A particle in a nonomino

· · · A ·
B C D E F
G · H I ·

A to I are unit squares. Bound the lowest eigenvalue λ of the continuum −∇² in the lettered region, with ψ = 0 on its walls. Which shared edges matter most to the lower bound?

Bounds are rounded outwards (lower ones down, upper ones up). Gaps, losses and percentages come from the printed bounds.

Enlarging the region lowers λ, so the enclosing 5×3 box gives λ ≥ π²(1/25 + 1/9) ≥ 1.491. Rounding it into a disc of the same area 9 also lowers it (Faber–Krahn), so λ ≥ 2.4048²π/9 ≥ 2.018. Along a wall-to-wall chord of length ℓ, the kinetic energy is at least π²/ℓ² per unit probability. Summed over the axis-parallel chords through a point, 1/ℓ² is 1/25 + 1/9 = 34/225 in E; 1/25 + 1/4 = 29/100 in B and D; 1/9 + 1/4 = 13/36 in I; 1/4 + 1/4 = 1/2 in H; 1/25 + 1 = 26/25 in C and F; 1/9 + 1 = 10/9 in A; and no less in G. So λ ≥ 34π²/225 ≥ 1.491.

The inscribed 2×2 rectangle DEHI gives λ ≤ π²/2 ≤ 4.935. A better trial state mixes the normalized ground states of three rectangles, each extended by zero: u₁ on DEHI (2×2, level 4.935), u₂ on BCDEF (5×1, level 10.27) and u₃ on AEI (1×3, level 10.97). Where they overlap, (∫uᵢuⱼ, ∫∇uᵢ·∇uⱼ) is (0.442, 1.27) for u₁u₂; (0.486, 1.74) for u₁u₃; (0.326, 0.488) for u₂u₃. These are rounded to the safe side, and ψ = 10u₁ + 2u₂ + u₃ has ∫ψ² ≥ 133.704 and ∫|∇ψ|² ≤ 633.102, so λ ≤ 4.736.

Hersch's method gives each shared edge its own number p, and adds p∫ψ² over that edge to the energy on one side and −p∫ψ² on the other, which changes nothing in total. Each square then separates into intervals with these Robin coefficients at their ends (∞ at walls), and λ is at least the lowest square's level. The table gives each interval's two coefficients and its ground state, with rounded constants and coordinates measured within the square, and adds up the exact levels, each rounded down.

square | x ends: ground state | y ends: ground state | level ≥
A | (∞, ∞): sin(πx) | (−2.5, ∞): sinh(2.46(1−y)) | 9.86 − 6.08 = 3.78
B | (∞, −1.5): sinh(1.29x) | (2.5, ∞): sin(2.38(1−y)) | −1.66 + 5.66 = 4.00
C | (1.5, −2.4): cosh(2.41x + 0.73) | (∞, ∞): sin(πy) | −5.81 + 9.86 = 4.05
D | (2.4, −0.4): sin(0.783x + 0.32) | (0.4, ∞): sin(1.79(1−y)) | 0.61 + 3.20 = 3.81
E | (0.4, 2.5): sin(1.36(1−x) + 0.50) | (0.5, 2.5): sin(1.40(1−y) + 0.51) | 1.84 + 1.96 = 3.80
F | (−2.5, ∞): sinh(2.46(1−x)) | (∞, ∞): sin(πy) | −6.08 + 9.86 = 3.78
G | (∞, ∞): sin(πx) | (∞, −2.5): sinh(2.46y) | 9.86 − 6.08 = 3.78
H | (∞, 0): sin(πx/2) | (∞, −0.4): sin(1.26y) | 2.46 + 1.59 = 4.05
I | (0, ∞): cos(πx/2) | (∞, −0.5): sin(1.17y) | 2.46 + 1.35 = 3.81

Hence λ ≥ 3.78, set by A, F and G. Subdividing tightens this. Each row below uses the optimal p on its grid for the lower bound, and Rayleigh–Ritz with piecewise biquadratic functions for the upper one. Graded parts grow as 1:3:5:… from both ends.

parts per side | numbers p | functions | lower | upper | gap/upper | time
1 | 9 | 19 | 3.86 | 4.27 | 9.6% | 9 ms
2 equal | 54 | 109 | 3.94 | 4.22 | 6.6% | 20 ms
4 equal | 252 | 505 | 4.05 | 4.19 | 3.3% | 40 ms
8 equal | 1080 | 2161 | 4.121 | 4.180 | 1.4% | 0.1 s
8 graded | 1080 | 2161 | 4.147 | 4.175 | 0.67% | 0.1 s
16 graded | 4464 | 8929 | 4.1655 | 4.1735 | 0.19% | 0.7 s

The certificate's 3.78 closes 82% of the gap between Faber–Krahn's 2.018 and the upper bound 4.1735.

The undivided squares give 3.861 with optimal p. Here one edge at a time is held at p = 0, a plain Neumann cut, and the others are re-optimized.

edge | size of its best p | λ ≥ | loss
A–E | 2.49 | 3.130 | 0.731
E–F | 2.49 | 3.145 | 0.716
C–D | 2.44 | 3.542 | 0.319
E–I | 0.52 | 3.673 | 0.188
D–E | 0.43 | 3.717 | 0.144
D–H | 0.45 | 3.731 | 0.130
B–C | 1.54 | 3.860 | 0.001
H–I | 0.05 | 3.860 | 0.001
B–G | 2.49 | 3.860 | 0.001